Inner projections for two particles in a three-dimensional trap, with inverse-quartic repulsion

Two particles in ℝ³ have H = ½(p₁² + p₂² + r₁² + r₂²) + V in oscillator units, with V = 80/r⁴ at distance r. E is the lowest level with relative angular momentum 3 (as for polarized fermions) and an unexcited centre of mass.

Bounds are rounded outwards (lower ones down, upper ones up). Gaps come from the printed numbers.

Write the state as f(r) times the free r³ exp(−r²/4). On f, H = 6 + K + V, and means ⟨…⟩ have the weight r⁸ exp(−r²/2). Here Krᵏ = k rᵏ − k(k + 7) rᵏ⁻², so Kr = −8/r + r and Kr² = −18 + 2r². Its levels are 0, 2, 4, … ⟨Krᵏ⟩ = 0 and ⟨r⟩ = μ = (128/35)√(2/π) ≈ 2.917978 give ⟨r⁻¹⟩ = (1/8)μ, ⟨r²⟩ = 9, ⟨r³⟩ = 10μ, ⟨r⁴⟩ = 99, ⟨r⁵⟩ = 120μ, ⟨r⁶⟩ = 1287, ⟨r⁷⟩ = 1680μ and ⟨r⁸⟩ = 19305.

Schwarz's inequality gives V ≥ |g⟩⟨g|/⟨g²/V⟩ for any g. Choosing g = (K − ε)f makes this weaker repulsion solvable: it lifts as many of K's levels above ε as the quadratic form G = ⟨fg⟩ + ⟨g²/V⟩ has negative directions. Try f = 1, with Kf = 0 and 1/V = r⁴/80:
⟨r⁴f²⟩ = ⟨r⁴⟩ = 99.
So G = (99/80)ε² − ε, negative from 0 to 0.808. Hence E − 6 ≥ 0.808.

At ε = 1.15, one level must be lifted:
f = 1 − 0.66r − 0.033r²
g = 5.28/r − 0.556 + 0.099r − 0.02805r²
⟨fg⟩ ≈ ⟨5.28/r − 4.0408 + 0.29172r − 0.075042r² + 0.015246r³ + 0.00092565r⁴⟩ ≈ −1.40257
⟨g²/V⟩ ≈ ⟨0.34848r² − 0.073392r³ + 0.0169322r⁴ − 0.0050787r⁵ + 0.000512408r⁶ − 0.0000694238r⁷ + 9.83503×10⁻⁶r⁸⟩ ≈ 1.40171.
G ≈ −0.00086 < 0, so E − 6 ≥ 1.15. Bazley's projection on 1, 2, 4, 8 and 16 of K's eigenfunctions gives 0.808, 1.113, 1.15428, 1.15476 and 1.155140.

Building f from the first n of 1, r, r², …, with Rayleigh–Ritz in the same, encloses E − 6. Gaps are relative to V's shift of this level, about 1.16.
n | lower | upper | gap | time
2 | 1.145 | 1.176 | 2.7% | 9 ms
3 | 1.1504 | 1.1597 | 0.80% | 10 ms
4 | 1.1535 | 1.1558 | 0.20% | 10 ms
6 | 1.155122 | 1.155211 | 0.0077% | 20 ms
8 | 1.155142 | 1.155167 | 0.0022% | 30 ms
12 | 1.15515715 | 1.15515772 | 4.9×10⁻⁵% | 50 ms
16 | 1.155157290 | 1.155157330 | 3.4×10⁻⁶% | 90 ms
So 7.155157290 ≤ E ≤ 7.155157330.